An electron around a charged core in a spherical shell with a Robin wall: local-energy bounds

In effective atomic units, H = −½∇² − 1/r acts in the 3D continuum region 1 < r < 3, with ψ = 0 at r = 1 and ∂ψ/∂r = ½ψ at r = 3. Bound E, the lowest level with ℓ = 2, from both sides. Levels are counted within that sector.

Bounds, including intermediate ones, are rounded outwards (lower ones down, upper ones up). Gaps and shortfalls come from the printed numbers.

Since −1/r ≥ −1, and the lowest level without it is at least 0.1947, E ≥ −0.8053.

Put r = 1 + 2x and write the radial function as f(x)/r. On 0 < x < 1,
  Hf = [−(1 + 4x + 4x²)f″ + (16 − 16x)f]/(8 + 32x + 32x²).
The boundary conditions are f(0) = 0 and f′(1) = (5/3)f(1). If f > 0 inside, E lies between the extremes of the local energy e = Hf/f (Barta). For e to stay finite, f needs f″(0) = 0.

For f = a₀ + a₁x + a₂x² + a₃x³ that means a₀ = 0, a₂ = 0 and 5a₀ + 2a₁ − a₂ − 4a₃ = 0, so f = 2x + x³ = x(2 + x²). Then e = (13 − 28x − 4x² − 8x³)/(8 + 32x + 36x² + 16x³ + 16x⁴), which is least at x = 1 and greatest at x = 0, so −0.25 ≤ E ≤ 1.625.

Degree 5 allows:
  f = x(3 + 8x² − 8x³ + 3x⁴) = 3x + 8x³ − 8x⁴ + 3x⁵,
  f′ = 3 + 24x² − 32x³ + 15x⁴,
  f″ = 48x − 96x² + 60x³,
  (8 + 32x + 32x²)·Hf = −144x² + 260x³ − 112x⁴ − 64x⁵ − 48x⁶,
  e = (−36x + 65x² − 28x³ − 16x⁴ − 12x⁵)/(6 + 24x + 40x² + 48x³ + 6x⁴ − 40x⁵ + 24x⁶).
Expand both polynomials in x^j(1 − x)^(6 − j):
j | numerator | denominator | ratio
0 | 0 | 6 | 0.000
1 | −36 | 60 | −0.600
2 | −115 | 250 | −0.460
3 | −128 | 568 | −0.225
4 | −70 | 720 | −0.097
5 | −48 | 432 | −0.111
6 | −27 | 108 | −0.250
The denominators are positive, so f has no other zero and e is a weighted mean of the ratios. Rows 1 and 0 prove −0.600 ≤ E ≤ 0.000. Subdivision sharpens that to −0.384 ≤ E ≤ 0.000, with e least near x = 0.17.

Degree 9 does better:
  f = x(11 + 32x² − 69x³ + 125x⁴ − 165x⁵ + 141x⁶ − 68x⁷ + 14x⁸) = 11x + 32x³ − 69x⁴ + 125x⁵ − 165x⁶ + 141x⁷ − 68x⁸ + 14x⁹,
  f′ = 11 + 96x² − 276x³ + 625x⁴ − 990x⁵ + 987x⁶ − 544x⁷ + 126x⁸,
  f″ = 192x − 828x² + 2500x³ − 4950x⁴ + 5922x⁵ − 3808x⁶ + 1008x⁷,
  (8 + 32x + 32x²)·Hf = −16x − 116x² + 556x³ − 3354x⁴ + 6982x⁵ − 4720x⁶ − 4568x⁷ + 7856x⁸ − 2720x⁹ − 224x¹⁰,
  e = (−8 − 58x + 278x² − 1677x³ + 3491x⁴ − 2360x⁵ − 2284x⁶ + 3928x⁷ − 1360x⁸ − 112x⁹)/(44 + 176x + 304x² + 236x³ − 92x⁴ + 236x⁵ − 76x⁶ − 656x⁷ + 1224x⁸ − 864x⁹ + 224x¹⁰).
Expand both polynomials in x^j(1 − x)^(10 − j):
j | numerator | denominator | ratio
0 | −8 | 44 | −0.1818
1 | −138 | 616 | −0.2240
2 | −604 | 3868 | −0.1562
3 | −2501 | 14284 | −0.1751
4 | −7016 | 34096 | −0.2058
5 | −10387 | 54928 | −0.1891
6 | −9942 | 60680 | −0.1638
7 | −7947 | 44908 | −0.1770
8 | −4396 | 21564 | −0.2039
9 | −1155 | 6048 | −0.1910
10 | −162 | 756 | −0.2143
Rows 1 and 2, rounded outwards, prove −0.2241 ≤ E ≤ −0.1561. Subdivision sharpens that to −0.2143 ≤ E ≤ −0.1818, with e least at x = 1.

The next level in the sector is Δ ≈ 2.94 higher. Polynomials fitted to flatten e about a numerical solution's energy, checked exactly, give:
degree | lower | upper | gap/Δ | seconds
5 | −0.35 | −0.01 | 0.12 | 0.007
7 | −0.220 | −0.172 | 0.016 | 0.009
9 | −0.2002 | −0.1943 | 0.0020 | 0.01
11 | −0.19767 | −0.19699 | 2.3e-4 | 0.02
14 | −0.197352 | −0.197327 | 8.5e-6 | 0.04
17 | −0.19734013 | −0.19733938 | 2.6e-7 | 0.04

At E ≈ −0.1973 the eigenfunction's series begins x + 2.93x³ − 6.67x⁴ + 15.4x⁵, and f/11 begins x + 2.91x³ − 6.27x⁴ + 11.4x⁵. The printed f of degree 9 has ⟨r⟩ ≈ 2.594, against 2.596 for the eigenfunction (both uncertified). Its bounds are 0.011 Δ apart, while its mean energy is only 7.2e-6 Δ above E (from unrounded values). The comparison bound falls short of the best upper bound by 0.21 Δ (potential's minimum).

The sector's lowest level of H + g/r is concave in g, with slope ⟨1/r⟩. Local-energy bounds put it above −0.158009 at g = 0.1, above −0.236699 at g = −0.1 and below −0.197339 at g = 0. The two chords give 0.39330 ≤ ⟨1/r⟩ ≤ 0.39360.